Which solvable potential comes closest to a potential that changes its power in two dimensions?

In the continuum in two dimensions, H = −∇² + V(r) (ħ = 1, mass ½), with V(r) = 4r²/√(1 + r²). With n radial nodes, bound the levels (n = 0, m = 0), (n = 0, |m| = 1), (n = 1, m = 0) and (n = 1, |m| = 1) by pointwise comparison with solvable potentials. Errors, in brackets, are relative to the kinetic energy.

Bounds are rounded outwards (lower ones down, upper ones up). Errors and the gap come from the printed numbers.

Let U be V plus the centrifugal term. If U − W ≥ c everywhere, min–max puts each level above c plus W's level, and U − W ≤ c puts it below. Each c is proved in interval arithmetic, for rounded parameters. Only some of the forms tried are listed. On each side the last is the best, leaving aside any that barely improves on a simpler one. Errors are measured from the middle of the node count's interval.

For n = 0, m = 0, U = 4r²/√(1 + r²) − 0.25/r², and a validated node count gives 3.3297 < E < 3.3298, with a kinetic energy near 1.43.
- The Pöschl–Teller form, W = α²s(s − 1)/sinh²(αr) − α²b(b + 1) sech²(αr), has the level −α²(b − s − 2n)² if b > s + 2n. With α = 0.65, s = 0.5 and b = 4.05: W = −0.105625/sinh²(0.65r) − 8.64118125 sech²(0.65r) and U − W ≥ 8.6059, tightest at r ≈ 0 and 1.1. Adding −(0.65·3.55)² ≈ −5.3246 gives E ≥ 3.281 (3.4%).
- The oscillator form, W = s(s − 1)/r² + b²r², has the level b(4n + 2s + 1). With s = 0.5 and b = 1.59: W = −0.25/r² + 2.5281r² and U − W ≤ 0.382, tightest at r ≈ 0.79. Adding 1.59·2 ≈ 3.180 gives E ≤ 3.57 (17%).
- From above, the search found no gain from moving s away from 0.5 in the oscillator form.
The gap is 20%. This is how far the two best curves lie from U:
r | 0.11 | 0.33 | 0.68 | 1.2 | 1.7
probability inside r | 2% | 15% | 50% | 87% | 98%
Pöschl–Teller, below | 0.004 | 0.028 | 0.041 | 0.010 | 0.306
oscillator, above | 0.364 | 0.244 | 0.022 | 0.335 | 1.827

For n = 0, |m| = 1, U = 4r²/√(1 + r²) + 0.75/r², and a validated node count gives 6.1631 < E < 6.1632, with a kinetic energy near 2.50.
- The Coulomb form, W = s(s − 1)/r² − b/r, has the level −b²/(2n + 2s)². With s = 1.5 and b = 4.44: W = 0.75/r² − 4.44/r and U − W ≥ 7.266, tightest at r ≈ 1.0. Adding −(4.44/3)² ≈ −2.190 gives E ≥ 5.07 (44%).
- Pöschl–Teller, with α = 0.48, s = 1.46 and b = 6.68: W = 0.15473664/sinh²(0.48r) − 11.82007296 sech²(0.48r) and U − W ≥ 12.3931, tightest at r ≈ 0.64 and 1.6. Adding −(0.48·5.22)² ≈ −6.2780 gives E ≥ 6.115 (1.9%).
- Oscillator, with s = 1.5 and b = 1.33: W = 0.75/r² + 1.7689r² and U − W ≤ 1.142, tightest at r ≈ 1.2. Adding 1.33·4 ≈ 5.320 gives E ≤ 6.47 (12%).
- The trigonometric Rosen–Morse form, W = s(s − 1)α²/sin²(αr) − bα cot(αr), has the level −b²/(2n + 2s)² + α²(n + s)² inside a wall at π/α. With α = 0.91, s = 2.04 and b = 5.12: W = 1.75689696/sin²(0.91r) − 4.6592 cot(0.91r) and U − W ≤ 4.479, tightest at r ≈ 0.64 and 1.6. Adding 1.8564² − (5.12/4.08)² ≈ 1.8714 gives E ≤ 6.36 (7.9%).

For n = 1, m = 0, U = 4r²/√(1 + r²) − 0.25/r², and a validated node count gives 8.346 < E < 8.347, with a kinetic energy near 3.20.
- Pöschl–Teller, with α = 0.47, s = 0.5 and b = 7.26: W = −0.055225/sinh²(0.47r) − 13.24684284 sech²(0.47r) and U − W ≥ 13.223, tightest at r ≈ 0 and 1.9. Adding −(0.47·4.76)² ≈ −5.005 gives E ≥ 8.21 (4.3%).
- Trigonometric Rosen–Morse, with α = 0.92, s = 1.33 and b = 3.99: W = 0.37148496/sin²(0.92r) − 3.6708 cot(0.92r) and U − W ≤ 5.721, tightest at r ≈ 0.36 and 2.1. Adding 2.1436² − (3.99/4.66)² ≈ 3.862 gives E ≤ 9.59 (39%).
- Oscillator, with s = 0.5 and b = 1.16: W = −0.25/r² + 1.3456r² and U − W ≤ 1.983, tightest at r ≈ 1.6. Adding 1.16·6 ≈ 6.960 gives E ≤ 8.95 (19%).

For n = 1, |m| = 1, U = 4r²/√(1 + r²) + 0.75/r², and a validated node count gives 10.449 < E < 10.450, with a kinetic energy near 3.90.
- Coulomb, with s = 1.5 and b = 8.82: W = 0.75/r² − 8.82/r and U − W ≥ 10.855, tightest at r ≈ 1.4. Adding −(8.82/5)² ≈ −3.112 gives E ≥ 7.74 (69%).
- Pöschl–Teller, with α = 0.36, s = 1.44 and b = 10.8: W = 0.08211456/sinh²(0.36r) − 16.516224 sech²(0.36r) and U − W ≥ 17.353, tightest at r ≈ 0.59. Adding −(0.36·7.36)² ≈ −7.020 gives E ≥ 10.33 (3.1%).
- Oscillator, with s = 1.5 and b = 1.05: W = 0.75/r² + 1.1025r² and U − W ≤ 2.749, tightest at r ≈ 2.0. Adding 1.05·8 ≈ 8.400 gives E ≤ 11.15 (18%).
- Trigonometric Rosen–Morse, with α = 0.71, s = 2.24 and b = 7.5: W = 1.40018816/sin²(0.71r) − 5.325 cot(0.71r) and U − W ≤ 6.854, tightest at r ≈ 0.61 and 2.4. Adding 2.3004² − (7.5/6.48)² ≈ 3.952 gives E ≤ 10.81 (9.2%).

By these comparisons, the step from (n = 0, |m| = 1) up to (n = 1, m = 0) is between 1.85 and 2.84, which proves their order.